Exactly solvable pieces for the spin-1/2 Heisenberg model on the simplex-decorated CdSO₄ net, J = (1, 1, 1, 1, 1)

Spins 1/2 sit on the infinite CdSO₄ net with every site replaced by a fully connected group of sites, one for each of its bonds. Its 3D cell has eight sites (A1 to A4, B1 to B4), and A2(1,0,0) is A2 shifted by (1,0,0) cells. Each cell's 16 bonds form five symmetry classes:
class 1, J₁ = 1: A1–B1, A1–B2, A2–B1, A2–B2, A3–B3, A3–B4, A4–B3, A4–B4 (making squares)
class 2, J₂ = 1: A1–A2, A3–A4 (making dimers)
class 3, J₃ = 1: B1–B2, B3–B4 (making dimers)
class 4, J₄ = 1: A1–A2(1,0,0), A3–A4(0,−1,0) (making dimers)
class 5, J₅ = 1: B1–B3, B2–B4(0,0,1) (making dimers)
H = Σ J Sᵢ·Sⱼ counts each bond once, with ħ = 1. Bound the ground-state energy per site, e.

Decimal bounds are rounded outwards (lower ones down, upper ones up). Gaps and percentages come from the printed numbers.

Let cₖ be the mean of ⟨S·S⟩ over class k. The classes have 1, 1/4, 1/4, 1/4 and 1/4 bonds per site, so e = c₁ + (1/4)c₂ + (1/4)c₃ + (1/4)c₄ + (1/4)c₅. An operator inequality on a small piece, averaged over its symmetry copies, constrains c₁, c₂, c₃, c₄ and c₅ in any state. Minimizing e under such constraints gives a lower bound. A piece's sites are numbered as listed, and a sum of spins shares its letter with its quantum number.

Single bonds allow −3/4 ≤ c₁, c₂, c₃, c₄, c₅ ≤ 1/4, so e ≥ −3/2, with the optimum c = (−3/4, −3/4, −3/4, −3/4, −3/4).

Stars.
(a) On the four-arm star {A1, A2, B1, B2, A2(1,0,0)}, K = S₂+S₃+S₄+S₅ and T = S₁+K give S₁·K = (1/2)T(T+1) − (1/2)K(K+1) − 3/8, with minimum −3/2 at (K, T) = (2, 3/2) (next −1 at (1, 1/2), then 0 at (0, 1/2)). Its bonds 1–3, 1–4 (class 1), 1–2 (class 2) and 1–5 (class 4) give 2c₁ + c₂ + c₄ ≥ −3/2, which the last optimum's −3 violates.
(b) The four-arm star {B1, A1, A2, B2, B3} has the levels of (a). Its bonds 1–2, 1–3 (class 1), 1–4 (class 3) and 1–5 (class 5) give 2c₁ + c₃ + c₅ ≥ −3/2, which the last optimum's −3 violates.
By (a) and (b), e = (1/4)(2c₁ + c₂ + c₄) + (1/4)(2c₁ + c₃ + c₅) ≥ −3/8 − 3/8 = −3/4, now at c = (−1/4, −1/4, −1/4, −3/4, −3/4).

Simplices.
(c) On the triangle {A2, B1, B2}, T = S₁+S₂+S₃ gives S₁·S₂ + S₁·S₃ + S₂·S₃ = (1/2)T(T+1) − 9/8, with minimum −3/4 at T = 1/2 (next 3/4 at 3/2). Its bonds 1–2, 1–3 (class 1) and 2–3 (class 3) give 2c₁ + c₃ ≥ −3/4, which the last optimum's −3/4 just meets.
They gain nothing, as c = (−1/4, −1/4, −1/4, −3/4, −3/4) still satisfies all 3 inequalities kept for these pieces. The others are 2c₁ + c₂ ≥ −3/4, from equal weights on the triangle {A1, A2, B2}; and 4c₁ + c₂ + c₃ ≥ −3/2, from equal weights on the tetrahedron {A1, A2, B1, B2}.

Complete multipartite pieces gain nothing, as c = (−1/4, −1/4, −1/4, −3/4, −3/4) still satisfies both inequalities kept for these pieces: 4c₁ ≥ −2, from equal weights on the square {A1, A2, B1, B2} (opposite corners first); and 2c₁ + c₂ + c₃ ≥ −2, from equal weights on the square {A1, B1, A2, B2} (opposite corners first).

Pieces with weighted inner bonds.
(d) On the 5-site piece {A1, A2(1,0,0), A2, B1, B2}, K = S₃+S₄+S₅, L = S₂+K and T = S₁+L give 3S₁·L + S₃·S₄ + S₃·S₅ + S₄·S₅ = (3/2)T(T+1) − (3/2)L(L+1) + (1/2)K(K+1) − 9/4, with minimum −15/4 at (K, L, T) = (1/2, 1, 1/2) and (3/2, 2, 3/2) (next −9/4 at (3/2, 1, 1/2)). Its bonds 1–4, 1–5, 3–4, 3–5 (class 1), 1–3 (class 2), 4–5 (class 3) and 1–2 (class 4), counted with their weights, give 8c₁ + 3c₂ + c₃ + 3c₄ ≥ −15/4, which the last optimum's −21/4 violates.
(e) The 5-site piece {B1, B3, A1, A2, B2} has the levels of (d). Its bonds 1–3, 1–4, 3–5, 4–5 (class 1), 3–4 (class 2), 1–5 (class 3) and 1–2 (class 5), counted with their weights, give 8c₁ + c₂ + 3c₃ + 3c₅ ≥ −15/4, which the last optimum's −21/4 violates.
By c₄ ≥ −3/4, c₅ ≥ −3/4, (d) and (e), e = (1/16)c₄ + (1/16)c₅ + (1/16)(8c₁ + 3c₂ + c₃ + 3c₄) + (1/16)(8c₁ + c₂ + 3c₃ + 3c₅) ≥ −3/64 − 3/64 − 15/64 − 15/64 = −9/16, now at c = (−3/16, 0, 0, −3/4, −3/4).

Trial states give upper bounds.
Put A2, A4, B2 and B3 down and A1, A3, B1 and B4 up in every cell. Then 4 of 8, 2 of 2, 2 of 2, 2 of 2 and 2 of 2 bonds are antiparallel, so c = (0, −1/4, −1/4, −1/4, −1/4) and e ≤ −1/4 = −0.25.
On each antiparallel bond, with i up and j down, now apply exp(−2iθ SˣᵢSʸⱼ), and write s = sin θ, u = cos θ. These gates commute, and a partner of spin S shortens a site's mean spin by u^(2S). Summing 2S over a site's partners gives m = 3. With g = uᵐ⁻¹, a gated bond's ⟨S·S⟩ is multiplied by gᵢgⱼ + s(gᵢ + gⱼ), and any other's by u^(2S) for each partner that its ends don't share:
  c₁ = (1/8)u² − (1/8)u⁴ − (1/4)su²
  c₂ = −(1/4)u⁴ − (1/2)su²
  c₃ = −(1/4)u⁴ − (1/2)su²
  c₄ = −(1/4)u⁴ − (1/2)su²
  c₅ = −(1/4)u⁴ − (1/2)su²
At s = 0.39, c ≈ (−0.0665, −0.3451, −0.3451, −0.3451, −0.3451) and e ≤ −0.4116.
Or isolate the bonds {A1, A2}, {A3, A4}, {B1, B2} and {B3, B4}, repeated in every cell. Rotation-averaged ground states make all other bonds vanish. So e ≤ (−4 × 3/4)/8 = −3/8 = −0.375.

Each row keeps the pieces above it, except in the last column. Gaps run from the exact fractions above to the −0.4116 of the gated state, relative to its magnitude.
pieces added | inequalities kept for these pieces (the strongest for each left side) | e ≥ | gap | e ≥ from these and single bonds
single bonds | 10 | −1.5000 | 264% | −1.5000
stars | 15 | −0.7500 | 82% | −0.7500
simplices | 3 | −0.7500 | 82% | −0.7500
complete multipartite pieces | 2 | −0.7500 | 82% | −1.1250
pieces with weighted inner bonds | 48 | −0.5625 | 37% | −0.5625
The last column also rests on:
  for simplices, e = (1/4)c₄ + (1/4)c₅ + (1/4)(2c₁ + c₃) + (1/4)(2c₁ + c₂) ≥ −3/16 − 3/16 − 3/16 − 3/16 = −3/4
  for complete multipartite pieces, e = (1/4)c₄ + (1/4)c₅ + (1/8)(4c₁) + (1/4)(2c₁ + c₂ + c₃) ≥ −3/16 − 3/16 − 1/4 − 1/2 = −9/8
Of the inequalities kept in all rows together, 59 aren't printed above, as no bound in the table needs them.

So −0.5625 ≤ e ≤ −0.4116. The gated state leaves slack 0.4049 in c₄ ≥ −3/4, 0.4049 in c₅ ≥ −3/4, 0.8023 in (d) and 0.8023 in (e). Multiplied by 1/16, 1/16, 1/16 and 1/16, that is 17%, 17%, 33% and 33% of the gap of 0.1509. With e ≤ −0.4116, single bonds and the lettered inequalities force c₁ ≥ −0.500; c₅ ≤ 0.104.

Varying J₅ alone also uses:
  c₃ + c₅ ≥ −1, from equal weights on the two-arm star {B1, B2, B3}
  4c₁ + c₃ + 2c₄ ≥ −9/4, from weights 2 (1–2, 1–3, 1–4) and 1 (3–4) on the tailed triangle {A1, A2(1,0,0), B1, B2}
The bound is then a broken line:
J₅ | optimal c | e ≥
0 to 7/11 | (−1/14, −5/28, −17/28, −19/28, −11/28) | −7/16 − (11/112)J₅
7/11 to 3/4 | (−3/40, −3/20, −9/20, −3/4, −11/20) | −33/80 − (11/80)J₅
3/4 to 2 | (−3/16, 0, 0, −3/4, −3/4) | −3/8 − (3/16)J₅